A massless particle in a sum of two powers: local-energy bounds for a nonlocal operator

In the continuum in three dimensions (ħ = c = 1), H = |p| + V(r), where |p| = √(−∇²) and V = r^(3/2) + 0.2√r. Bound the lowest level E for ℓ = 0, ℓ = 1 and ℓ = 3. Gaps are relative to the kinetic energy.

Bounds are rounded outwards (lower ones down, upper ones up). Gaps come from the printed numbers.

Dividing out r^ℓ turns each sector into the radial problem in D = 3 + 2ℓ dimensions. The kernel of |p| is negative off the diagonal, so Barta's inequality survives: E ≥ inf L, with L = V + (|p|ψ)/ψ, for any positive ψ. Take ψ = z^h Q(z), with z = a²/(a² + r²), h = (D + 1)/2 and a polynomial Q. Since z^h is the Poisson kernel, |p| acts on it by a derivative in a, and further derivatives give |p|z^(h+j) = z^h Tⱼ(z)/a, with T₀ = 2hz − 1 and Tⱼ₊₁ = Tⱼ + [Tⱼ/2 − (1 − z)(hTⱼ + zTⱼ′)]/(h + j). For each number of terms, a is chosen anew and linear programs choose Q, which is rounded to integers, and interval arithmetic proves each infimum. The tables show L at a few radii, the Ritz upper bound from the same functions, and the gap between the two bounds.

For ℓ = 0, D = 3, and the recursion starts with T₀ = −1 + 4z, T₁ = −1/4 − 2z + 6z², T₂ = −1/8 − z/2 − 3z² + 8z³ and T₃ = −5/64 − z/4 − 3z²/4 − 4z³ + 10z⁴.
- a = 1.2 and Q = 1 give L = V + (−5 + 20z)/6 ≥ 2.33, tightest at r ≈ 1.0. This ψ has ⟨|p|⟩ = 5/4 and ⟨V⟩ ≈ 1.3555.
- a = 1.5 and Q = 1 + 4z give L = V + (−4 − 8z + 48z²)/(3Q) ≥ 2.38, tightest at r ≈ 1.1.
- a = 1.5 and Q = 1 + 3876z − 701z² give L = V + (−7059 − 59180z + 202872z² − 44864z³)/(12Q) ≥ 2.407, tightest at r ≈ 0 and 1.1.
- a = 1.2 and Q = 1 + 10170z − 13137z² + 5372z³ give L = V + (−105685 − 1208840z + 7712160z² − 10126720z³ + 4297600z⁴)/(96Q) ≥ 2.461, tightest at r ≈ 0 and 1.1.
- a = 1.5 and Q = 9 − 158z + 2371z² − 3141z³ + 1319z⁴ − z⁵ give L ≥ 2.478, tightest at r ≈ 0, 0.75 and 1.5.
terms | L(0.15) | L(0.5) | L(1) | L(2) | L(5) | lower | upper | gap | lower bound's time
1 | 2.58 | 2.50 | 2.33 | 3.16 | 10.98 | 2.33 | 2.606 | 19% | 7 ms
2 | 2.50 | 2.50 | 2.39 | 3.02 | 10.54 | 2.38 | 2.500 | 8.5% | 0.1 s
3 | 2.507 | 2.529 | 2.418 | 2.845 | 8.838 | 2.407 | 2.4966 | 6.3% | 0.2 s
4 | 2.531 | 2.467 | 2.462 | 2.822 | 8.599 | 2.461 | 2.4950 | 2.4% | 0.2 s
6 | 2.558 | 2.502 | 2.485 | 2.516 | 2.629 | 2.478 | 2.4938 | 1.1% | 0.3 s
With up to eight terms Ritz reaches 2.4938, which leaves a gap of 1.1% of the kinetic energy, itself about 1.42.

For ℓ = 1, D = 5, and the recursion starts with T₀ = −1 + 6z, T₁ = −1/6 − 2z + 8z², T₂ = −1/16 − 3z/8 − 3z² + 10z³ and T₃ = −1/32 − 3z/20 − 3z²/5 − 4z³ + 12z⁴.
- a = 1.5 and Q = 1 give L = V + (−2 + 12z)/3 ≥ 3.29, tightest at r ≈ 1.1. This ψ has ⟨|p|⟩ = 5/3 and ⟨V⟩ ≈ 1.9323.
- a = 2 and Q = 1 − 9z + 39z² give L = V + (−31 + 150z − 3024z² + 6240z³)/(32Q) ≥ 3.361, tightest at r ≈ 0 and 1.5.
- a = 1.2 and Q = 2 + 18z − 34z² + 17z³ give L = V + (−545 − 2208z + 37728z² − 65280z³ + 32640z⁴)/(192Q) ≥ 3.383, tightest at r ≈ 1.4.
- a = 1.5 and Q = 3 − 77z + 977z² − 1922z³ + 1493z⁴ − 414z⁵ give L ≥ 3.432, tightest at r ≈ 0.85 and 1.6.
- With two terms the search removed under 15% of the error, so no bound is listed.
terms | L(0.2) | L(0.6) | L(1.2) | L(2.5) | L(6) | lower | upper | gap | lower bound's time
1 | 3.44 | 3.40 | 3.31 | 4.66 | 14.76 | 3.29 | 3.599 | 16% | 6 ms
3 | 3.487 | 3.528 | 3.402 | 3.702 | 12.636 | 3.361 | 3.4471 | 4.3% | 0.2 s
4 | 3.923 | 3.393 | 3.406 | 4.240 | 14.05 | 3.383 | 3.4472 | 3.2% | 0.2 s
6 | 3.537 | 3.458 | 3.440 | 3.653 | 6.108 | 3.432 | 3.4458 | 0.70% | 0.4 s
With up to eight terms Ritz reaches 3.4457, which leaves a gap of 0.69% of the kinetic energy, itself about 1.98.

For ℓ = 3, D = 9, and the recursion starts with T₀ = −1 + 10z, T₁ = −1/10 − 2z + 12z², T₂ = −1/40 − z/4 − 3z² + 14z³ and T₃ = −1/112 − z/14 − 3z²/7 − 4z³ + 16z⁴.
- a = 1.5 and Q = 1 give L = V + (−2 + 20z)/3 ≥ 4.72, tightest at r ≈ 1.6. This ψ has ⟨|p|⟩ = 3 and ⟨V⟩ ≈ 1.9972.
- a = 2 and Q = 1 + 3931z give L = V + (−3941 − 78520z + 471720z²)/(20Q) ≥ 4.843, tightest at r ≈ 1.5.
- a = 1.5 and Q = 1 + 17242z − 33159z² + 17576z³ give L = V + (−294883 − 7683110z + 83677560z² − 149668400z³ + 78740480z⁴)/(420Q) ≥ 4.896, tightest at r ≈ 0.93 and 1.6.
- a = 2 and Q = 469 − 4564z + 15579z² − 18395z³ + 8535z⁴ − 965z⁵ give L ≥ 4.94076, tightest at r ≈ 2.8.
- With three terms the search removed under 15% of the error, so no bound is listed.
terms | L(0.3) | L(0.8) | L(1.5) | L(4) | L(8) | lower | upper | gap | lower bound's time
1 | 6.02 | 5.42 | 4.75 | 8.56 | 22.75 | 4.72 | 4.998 | 9.7% | 6 ms
2 | 5.091 | 5.009 | 4.844 | 8.351 | 21.70 | 4.843 | 4.950 | 3.7% | 80 ms
4 | 6.328 | 4.926 | 4.902 | 8.066 | 21.18 | 4.896 | 4.9451 | 1.7% | 0.2 s
6 | 5.046 | 4.9561 | 4.94228 | 7.839 | 23.40 | 4.94076 | 4.94392 | 0.11% | 0.4 s
With up to eight terms Ritz reaches 4.94388, which leaves a gap of 0.11% of the kinetic energy, itself about 2.87.

The step from ℓ = 0 to ℓ = 1 is between 0.938 and 0.968.